Ising model on the breathing pyrochlore lattice, with J₁, J₂, J₃, J₄ and J₆

The infinite breathing pyrochlore lattice has sites (0,0,0), (2,2,0), (2,0,2), (0,2,2), repeated with periods (5,5,0), (5,0,5) and (0,5,5), with metric R² = x² + y² + z². Each site has a spin σ = ±1, and H = Σ J σᵢσⱼ, counting each pair once, with couplings labelled by symmetry class.

class | R² | example | pairs per site
1 | 8 | (0,0,0) to (2,2,0) | 3/2
2 | 18 | (−3,−3,0) to (0,0,0) | 3/2
3 | 38 | (0,0,0) to (5,−3,2) | 6
4 | 50 | (0,0,0) to (−5,5,0) | 3
6 | 68 | (0,0,0) to (−8,2,0) | 3

Bound the ground-state energy per site, E₀, for (J₁, J₂, J₃, J₄, J₆) = (3, −1, 1, 1, 1), (−4, 1, 1, 1, −1), (3, 1, −1, 1, −1), (−20, −13, −11, 20, 7) and (12, 4, 3, 2, 1).

With spatial averages C = ⟨σᵢσⱼ⟩, the energy per site is E = (3/2)J₁C₁ + (3/2)J₂C₂ + 6J₃C₃ + 3J₄C₄ + 3J₆C₆. An inequality that holds in every state of a small cluster can be averaged over all the cluster's symmetry images. That makes it a linear constraint on these moments in any configuration, periodic or not. Below, a, b, c, … are the values on a cluster's sites, in order, and brackets give the classes of their pairs. Each step adds a constraint that the last optimum violates, and minimizes E again. The steps were picked from a wider search, with the final certificate known.

For (3, −1, 1, 1, 1), E = (9/2)C₁ − (3/2)C₂ + 6C₃ + 3C₄ + 3C₆. Term by term, E ≥ −18 at the moments (C₁, C₂, C₃, C₄, C₆) = (−1, 1, −1, −1, −1).
On the triangle a (0,0,0), b (−5,5,0), c (−8,0,2) [bc in class 3; ab in 4; ac in 6], ⟨(a+b+c)²⟩ = 3 + 2C₃ + 2C₄ + 2C₆ ≥ 1, as the sum is odd, so L₁ = 1 + C₃ + C₄ + C₆ ≥ 0. It was −2 at the last optimum; now linear programming gives E ≥ −12 at (−1, 1, −1, −1, 1).
On the equilateral triangle a (0,0,0), b (2,2,0), c (2,0,2) [all pairs in class 1], (a+b+c)² ≥ 1 gives L₂ = 1 + 3C₁ ≥ 0. It was −2; now E ≥ −9 at (−1/3, 1, −1, −1, 1).
On (−3,−3,0), (0,0,0), (−8,0,2) [ab in 2; ac in 3; bc in 6], (a−b+c)² ≥ 1 gives L₃ = 1 − C₂ + C₃ − C₆ ≥ 0. It was −2, but (−1/3, 1, −1, 1, −1) still reaches −9.
On (0,0,0), (−8,2,0), (−3,5,2) [ac, bc in 3; ab in 6], (a+b+c)² ≥ 1 gives L₄ = 1 + 2C₃ + C₆ ≥ 0. It was −2; now E ≥ −7 at (−1/3, 1, −1/3, −1/3, −1/3).
The certificate is E + 7 = 3L₁ + (3/2)L₂ + L₃ + L₄ + (1/2)(1 − C₂), in which no term is negative. From above, a search of periodic cells suggests σ = −1 only where y ≡ 0, 7 mod 10 (8-site cell). Per cell 8 of 12, 0 of 12, 32 of 48, 16 of 24 and 16 of 24 pairs are antiparallel, which matches the optimum, so E₀ = −7.
Relative to the ordering energy (a uniformly random configuration’s energy minus this one’s), 7, the gap went 157%, 71%, 29%, 29%, 0, and dropping one constraint reopens it to 29% (L₁), 43% (L₂), 29% (L₃) or 29% (L₄). For general couplings the multipliers are 3J₄ on L₁, J₁/2 on L₂, 2J₃ + J₄ − 2J₆ on L₃, 2J₃ − 2J₄ + J₆ on L₄ and (4J₆ − 3J₂ − 4J₃ − 2J₄)/2 on (1 − C₂). Varying J₂ alone, the proof holds for J₂ ≤ −2/3.

For (−4, 1, 1, 1, −1), E = −6C₁ + (3/2)C₂ + 6C₃ + 3C₄ − 3C₆. With L₁ to L₄, E ≥ −39/2 at (1, −1, −1, −1, 1).
On (0,0,0), (−5,5,0), (−5,0,5) [all pairs in class 4], (a+b+c)² ≥ 1 gives L₅ = 1 + 3C₄ ≥ 0. It was −2; now E ≥ −35/2 at (1, −1, −1, −1/3, 1).
On (5,−5,0), (0,0,0), (2,0,2) [bc in 1; ac in 3; ab in 4], (a−b+c)² ≥ 1 gives L₆ = 1 − C₁ + C₃ − C₄ ≥ 0. It was −2/3; now E ≥ −27/2 at (1, −1, −1/3, −1/3, 1).
On the sites of L₃, (a+b−c)² ≥ 1 gives L₇ = 1 + C₂ − C₃ − C₆ ≥ 0. It was −2/3, but (1/3, −1, −1, −1/3, 1) still reaches −27/2.
On the sites of L₁, (b+c−a)² ≥ 1 gives L₈ = 1 + C₃ − C₄ − C₆ ≥ 0. It was −2/3; now E ≥ −25/2 at (1, −1/3, −1/3, −1/3, 1).
The certificate is E + 25/2 = (7/2)L₅ + 6L₆ + (3/2)L₇ + (3/2)L₈. Take σ = −1 only where y ≡ 0 mod 2 (8-site cell). Per cell 0 of 12, 8 of 12, 32 of 48, 16 of 24 and 0 of 24 pairs are antiparallel, which matches the optimum, so E₀ = −25/2.
Relative to the ordering energy, 25/2, the gap went 56%, 40%, 8.0%, 8.0%, 0, and dropping one constraint reopens it to 56% (L₅), 19% (L₆), 8.0% (L₇) or 8.0% (L₈). The simpler choice of σ = +1 everywhere has moments (1, 1, 1, 1, 1), so the certificate's nonzero term is L₅ = 4, and it lies (7/2)·4 = 14 above the lower bound.

For (3, 1, −1, 1, −1), E = (9/2)C₁ + (3/2)C₂ − 6C₃ + 3C₄ − 3C₆. With L₁ to L₈, E ≥ −10 at (−1/3, 1, 1, −1/3, 1).
On the sites of L₁, (a+b−c)² ≥ 1 gives L₉ = 1 − C₃ + C₄ − C₆ ≥ 0. It was −4/3; now E ≥ −8 at (−1/3, −1/3, 1, −1/3, −1/3).
On (0,0,0), (2,2,0), (5,−3,2) [ab in 1; ac, bc in 3], (a+b−c)² ≥ 1 gives L₁₀ = 1 + C₁ − 2C₃ ≥ 0. It was −4/3; now E ≥ −6 at (−1/3, −1/3, 1/3, −1/3, 1/3).
The certificate is E + 6 = L₂ + (1/2)L₅ + (3/2)L₇ + (3/2)L₉ + (3/2)L₁₀. Take σ = −1 only where 2x + z ≡ 0, 1 mod 4 (16-site cell). Per cell 16 of 24, 16 of 24, 32 of 96, 32 of 48 and 16 of 48 pairs are antiparallel, which matches the optimum, so E₀ = −6.
Relative to the ordering energy, 6, the gap went 67%, 33%, 0, and dropping one constraint reopens it to 33% (L₂), 17% (L₅), 17% (L₇), 17% (L₉) or 33% (L₁₀). As C₂ = −1/3 + (1/3)L₅ + L₇ − L₉, any configuration within ε of E₀ has −1/3 − (2/3)ε ≤ C₂ ≤ −1/3 + (2/3)ε.

For (−20, −13, −11, 20, 7), E = −30C₁ − (39/2)C₂ − 66C₃ + 60C₄ + 21C₆. With L₁ to L₁₀, E ≥ −313/2 at (1, 1, 1, −1/3, −1).
On (5,2,−3), (0,0,0), (5,−3,2) [ab, bc in 3; ac in 4], (a−b+c)² ≥ 1 gives L₁₁ = 1 − 2C₃ + C₄ ≥ 0. It was −4/3; now E ≥ −225/2 at (1, 1, 1/3, −1/3, −1).
On the sites of L₆, (a+b−c)² ≥ 1 gives L₁₂ = 1 − C₁ − C₃ + C₄ ≥ 0. It was −2/3; now E ≥ −185/2 at (1/3, 1, 1/3, −1/3, −1).
On the sites of L₃, (b+c−a)² ≥ 1 gives L₁₃ = 1 − C₂ − C₃ + C₆ ≥ 0. It was −4/3; now E ≥ −133/2 at (1/3, −1/3, 1/3, −1/3, −1).
On the sites of L₄, (a+b−c)² ≥ 1 gives L₁₄ = 1 − 2C₃ + C₆ ≥ 0. It was −2/3; now E ≥ −131/2 at (1/3, 1/3, 1/3, −1/3, −1/3).
On a (2,−5,−3), b (7,0,−3), c (7,−3,0), d (0,0,0), e (2,0,2) [de in 1; bc in 2; ac, ad, ce in 3; ab, ae, be in 4; bd, cd in a further class 5, with R² = 58], ⟨(a+b−c−d+e)²⟩ = 5 − 2C₁ − 2C₂ − 6C₃ + 6C₄ ≥ 1, so L₁₅ = 2 − C₁ − C₂ − 3C₃ + 3C₄ ≥ 0. It was −2/3; now E ≥ −125/2 at (5/9, 1/9, 1/9, −1/3, −7/9).
On a (0,0,0), b (−5,5,0), c (0,2,2), d (−3,5,2), e (−5,0,5) [ac, bd in 1; cd in 2; ad, bc, ce, de in 3; ab, ae, be in 4], ⟨(a+b−c−d+e)²⟩ = 5 − 4C₁ + 2C₂ − 8C₃ + 6C₄ ≥ 1, so L₁₆ = 2 − 2C₁ + C₂ − 4C₃ + 3C₄ ≥ 0. It was −4/9; now E ≥ −121/2 at (2/3, 1/3, 0, −1/3, −2/3).
The certificate is E + 121/2 = (13/2)L₁ + (23/2)L₁₂ + (29/2)L₁₃ + (19/2)L₁₅ + (9/2)L₁₆. Take σ = −1 only at (0,−3,−3), (−3,0,−3), (5,2,−3), (−3,−3,0), (0,0,0), (2,2,0), (5,5,0), (2,0,2), (0,2,2), (−3,2,5), (0,5,5), (−3,0,7), with periods (10,5,−5), (10,−5,5), (5,10,5) (24-site cell). Per cell 6 of 36, 12 of 36, 72 of 144, 48 of 72 and 60 of 72 pairs are antiparallel, which matches the optimum, so E₀ = −121/2.
Relative to the ordering energy, 121/2, the gap went 159%, 86%, 53%, 9.9%, 8.3%, 3.3%, 0, and dropping one constraint reopens it to 3.5% (L₁₂), 17% (L₁₃), 6.6% (L₁₅) or 3.3% (L₁₆). Dropping just L₁ costs nothing. For general couplings the multipliers are (J₁ + 2J₂ + 12J₃ + 8J₄ + 10J₆)/8 on L₁, (12J₃ − 11J₁ − 4J₂ − 4J₄ − 2J₆)/4 on L₁₂, (14J₆ − J₁ − 2J₂ − 12J₃ − 8J₄)/8 on L₁₃, (J₁ − J₂ + 2J₄ − 2J₆)/2 on L₁₅ and (3J₁ + 6J₂ − 12J₃ + 6J₆)/8 on L₁₆. Varying J₃ alone, the proof holds for −89/6 ≤ J₃ ≤ −8.

For (12, 4, 3, 2, 1), E = 18C₁ + 6C₂ + 18C₃ + 6C₄ + 3C₆. With L₁ to L₁₆, E ≥ −79/3 at (−1/3, −1, −7/9, −1/3, 5/9).
On (−5,2,−3), (0,0,0), (−3,5,2) [all pairs in class 3], (a+b+c)² ≥ 1 gives L₁₇ = 1 + 3C₃ ≥ 0. It was −4/3; now E ≥ −21 at (−1/3, −1, −1/3, −1/3, −1/3).
On (−3,0,−3), (−3,−3,0), (0,0,0) [all pairs in class 2], (a+b+c)² ≥ 1 gives L₁₈ = 1 + 3C₂ ≥ 0. It was −2; now E ≥ −17 at (−1/3, −1/3, −1/3, −1/3, −1/3).
On a (−3,0,−3), b (−3,−3,0), c (0,0,0), d (−8,2,0), e (−5,5,0), f (−5,−3,2), g (−8,0,2), k (0,2,2), l (−3,5,2), m (−5,0,5), o (−3,2,5) [bf, ck, dg, el, mo in 1; ab, ac, bc, de, fg, fm, gm, kl, ko, lo in 2; ad, ae, af, ak, bg, bk, bm, cf, cl, co, df, dl, dm, eg, ek, eo, fo, go, km, lm in 3; ag, al, bd, bo, ce, cm, do, em, fk, gl in 4; am, ao, be, bl, cd, cg, dk, ef, fl, gk in 6], ⟨(a+b+c+d+e+f+g+k+l+m+o)²⟩ = 11 + 10C₁ + 20C₂ + 40C₃ + 20C₄ + 20C₆ ≥ 1, so L₁₉ = 1 + C₁ + 2C₂ + 4C₃ + 2C₄ + 2C₆ ≥ 0. It was −8/3; now E ≥ −13 at (−1/3, −1/3, −1/3, −1/3, 1).
On a (0,−3,−3), b (−3,0,−3), c (−5,2,−3), d (−3,−3,0), e (0,0,0), f (2,2,0), g (−5,5,0), k (−5,−3,2), l (2,0,2), m (0,2,2), o (−3,5,2), p (−5,0,5), r (−3,2,5), s (0,5,5), add these lines, whose means follow the arrows:
  8em + 6(ef + el + fl + fm + lm) + bc + dk + go + pr → 42C₁
  2(be + de + mo + mr) + bd + or − (ab + ad + os + rs) → 6C₂
  2(bm + dm + eo + er) + af + al + bf + bk + cd + ce + dl + ek + fo + fs + gm + gr + lr + ls + mp + op → 24C₃
  ck + cm + eg + ep + gp + km → 6C₄
  bl + df + fr + lo − (ac + ak + gs + ps) → 0, in a further class 4′, with R² = 50
Over 2¹⁴ states the least sum is −18, so L₂₀ = 3 + 7C₁ + C₂ + 4C₃ + C₄ ≥ 0. It was −4/3; now E ≥ −69/7 at (−1/7, −1/3, −1/3, −1/3, 19/21).
On a cluster of 16 sites, optimized weights (not listed), checked on all 2¹⁶ states, give L₂₁ = 31 + 49C₁ + 26C₂ + 74C₃ + 26C₄ + 14C₆ ≥ 0. It was −16/3; now E ≥ −65/7 at (−17/63, −1/3, −1/3, 5/9, 5/63).
The certificate is E + 65/7 = (1/14)L₁₇ + (3/4)L₁₉ + (12/7)L₂₀ + (3/28)L₂₁. Take σ = −1 only where x ≡ 0 mod 5 (4-site cell). Per cell 4 of 6, 4 of 6, 16 of 24, 0 of 12 and 8 of 12 pairs are antiparallel, and the moments are (−1/3, −1/3, −1/3, 1, −1/3), so −65/7 ≤ E₀ ≤ −9. The gap, (3/28)·(8/3) = 2/7, comes from L₂₁ = 8/3. The search did not close it.
Relative to the ordering energy, 9, the gap went 193%, 133%, 89%, 44%, 9.5%, 3.2%, and dropping one constraint widens it to 3.4% (L₁₇), 6.1% (L₁₉), 9.4% (L₂₀) or 9.5% (L₂₁).

The searches whose results were kept took 3 s.